Local energies for a lattice exciton on an open chain of four sites

The bonds ⟨ij⟩ are 1–2, 2–3, 3–4. An electron hops with amplitude −t and a hole with −t′. They have energy U on the same site and V on bonded sites. Enclose the lowest eigenvalue E₀ for
  (a) t = 2; t′ = 4; U = −3; V = 0
  (b) t = 2; t′ = 3; U = −12; V = −1
  (c) t = 1; t′ = 2; U = −4; V = −2

Bounds are rounded outwards (lower ones down, upper ones up). Percentages come from the rounded numbers as printed.

(a) Let ψ depend on the particles' sites, in the order named. No off-diagonal element is positive, so by Perron–Frobenius some ground state is nonnegative and has every symmetry. Up to the site permutation (1 4)(2 3), the amplitudes (with their weights) are ψ₁ on [1,1] (2), ψ₂ on [1,2] (2), ψ₃ on [1,3] (2), ψ₄ on [1,4] (2), ψ₅ on [2,1] (2), ψ₆ on [2,2] (2), ψ₇ on [2,3] (2), ψ₈ on [2,4] (2). The weight w counts the configurations that share an amplitude. H is symmetric for the squared norm Σ wψ², and ⟨H⟩ = Σ wψ(Hψ)/Σ wψ². On the amplitudes, H acts as
  (Hψ)₁ = −3ψ₁ − 4ψ₂ − 2ψ₅
  (Hψ)₂ = −4ψ₁ − 4ψ₃ − 2ψ₆
  (Hψ)₃ = −4ψ₂ − 4ψ₄ − 2ψ₇
  (Hψ)₄ = −4ψ₃ − 2ψ₈
  (Hψ)₅ = −2ψ₁ − 4ψ₆ − 2ψ₈
  (Hψ)₆ = −2ψ₂ − 4ψ₅ − 3ψ₆ − 6ψ₇
  (Hψ)₇ = −2ψ₃ − 6ψ₆ − 4ψ₈
  (Hψ)₈ = −2ψ₄ − 2ψ₅ − 4ψ₇
The row sums are −9, −10, −10, −6, −8, −15, −12, −8, so E₀ ≥ −15 (Gershgorin).

For any positive ψ, the lowest level is a weighted average of the entry-by-entry ratios Hψ/ψ, as the overlap of ψ with that nonnegative ground state shows. So the least ratio is a lower bound (Barta), while ⟨H⟩ is an upper bound. ψ = (1, 1, 1, 1, 1, 2, 2, 1) gives Hψ = (−9, −12, −12, −6, −12, −24, −18, −12), with ratios −9, −12, −12, −6, −12, −12, −9, −12. The least gives E₀ ≥ −12, and ⟨H⟩ = (−18 − 24 − 24 − 12 − 24 − 96 − 72 − 24)/(2 + 2 + 2 + 2 + 2 + 8 + 8 + 2) = −21/2 = −10.5.

ψ = (6, 8, 7, 4, 8, 15, 12, 7) gives Hψ = (−66, −82, −72, −42, −86, −165, −132, −72), with ratios of about −11, −10.25, −10.29, −10.5, −10.75, −11, −11, −10.29. The least gives E₀ ≥ −11, and ⟨H⟩ = (−792 − 1312 − 1008 − 336 − 1376 − 4950 − 3168 − 1008)/(72 + 128 + 98 + 32 + 128 + 450 + 288 + 98) = −6975/647 ≤ −10.7805.

Hence −11 ≤ E₀ ≤ −10.7805, a gap of 2.8% of the trial energy's depth below the best unsymmetrized configuration (at −3). Numerically (uncertified) E₀ ≈ −10.7936, so the lower bound has 94% of the slack.

(b) Now
  (Hψ)₁ = −12ψ₁ − 3ψ₂ − 2ψ₅
  (Hψ)₂ = −3ψ₁ − ψ₂ − 3ψ₃ − 2ψ₆
  (Hψ)₃ = −3ψ₂ − 3ψ₄ − 2ψ₇
  (Hψ)₄ = −3ψ₃ − 2ψ₈
  (Hψ)₅ = −2ψ₁ − ψ₅ − 3ψ₆ − 2ψ₈
  (Hψ)₆ = −2ψ₂ − 3ψ₅ − 12ψ₆ − 5ψ₇
  (Hψ)₇ = −2ψ₃ − 5ψ₆ − ψ₇ − 3ψ₈
  (Hψ)₈ = −2ψ₄ − 2ψ₅ − 3ψ₇
The row sums are −17, −9, −8, −5, −8, −22, −11, −7, so E₀ ≥ −22.

ψ = (3, 2, 1, 1, 2, 5, 2, 1) gives Hψ = (−46, −24, −13, −5, −25, −80, −32, −12), with ratios of about −15.33, −12, −13, −5, −12.5, −16, −16, −12. The least gives E₀ ≥ −16, and ⟨H⟩ = (−276 − 96 − 26 − 10 − 100 − 800 − 128 − 24)/(18 + 8 + 2 + 2 + 8 + 50 + 8 + 2) = −730/49 ≤ −14.8979.

ψ = (9, 6, 3, 1, 6, 20, 8, 3) gives Hψ = (−138, −82, −37, −15, −90, −310, −123, −38), with ratios of about −15.33, −13.67, −12.33, −15, −15, −15.5, −15.375, −12.67. The least gives E₀ ≥ −31/2 = −15.5, and ⟨H⟩ = (−2484 − 984 − 222 − 30 − 1080 − 12400 − 1968 − 228)/(162 + 72 + 18 + 2 + 72 + 800 + 128 + 18) = −4849/318 ≤ −15.2484.

Hence −15.5 ≤ E₀ ≤ −15.2484, a gap of 7.7% of the trial energy's depth below the best unsymmetrized configuration (at −12). Numerically E₀ ≈ −15.2853, so the lower bound has 85% of the slack.

(c) Now
  (Hψ)₁ = −4ψ₁ − 2ψ₂ − ψ₅
  (Hψ)₂ = −2ψ₁ − 2ψ₂ − 2ψ₃ − ψ₆
  (Hψ)₃ = −2ψ₂ − 2ψ₄ − ψ₇
  (Hψ)₄ = −2ψ₃ − ψ₈
  (Hψ)₅ = −ψ₁ − 2ψ₅ − 2ψ₆ − ψ₈
  (Hψ)₆ = −ψ₂ − 2ψ₅ − 4ψ₆ − 3ψ₇
  (Hψ)₇ = −ψ₃ − 3ψ₆ − 2ψ₇ − 2ψ₈
  (Hψ)₈ = −ψ₄ − ψ₅ − 2ψ₇
The row sums are −7, −7, −5, −3, −6, −10, −8, −4, so E₀ ≥ −10.

ψ = (2, 2, 1, 1, 2, 3, 2, 1) gives Hψ = (−14, −13, −8, −3, −13, −24, −16, −7), with ratios −7, −6.5, −8, −3, −6.5, −8, −8, −7. The least gives E₀ ≥ −8, and ⟨H⟩ = (−56 − 52 − 16 − 6 − 52 − 144 − 64 − 14)/(8 + 8 + 2 + 2 + 8 + 18 + 8 + 2) = −101/14 ≤ −7.2142.

ψ = (7, 8, 5, 2, 9, 19, 13, 5) gives Hψ = (−53, −59, −33, −15, −68, −141, −98, −37), with ratios of about −7.57, −7.375, −6.6, −7.5, −7.56, −7.42, −7.54, −7.4. The least gives E₀ ≥ −53/7 ≥ −7.5715, and ⟨H⟩ = (−742 − 944 − 330 − 60 − 1224 − 5358 − 2548 − 370)/(98 + 128 + 50 + 8 + 162 + 722 + 338 + 50) = −2894/389 ≤ −7.4395.

Hence −7.5715 ≤ E₀ ≤ −7.4395, a gap of 3.8% of the trial energy's depth below the best unsymmetrized configuration (at −4). Numerically E₀ ≈ −7.4441, so the lower bound has 97% of the slack.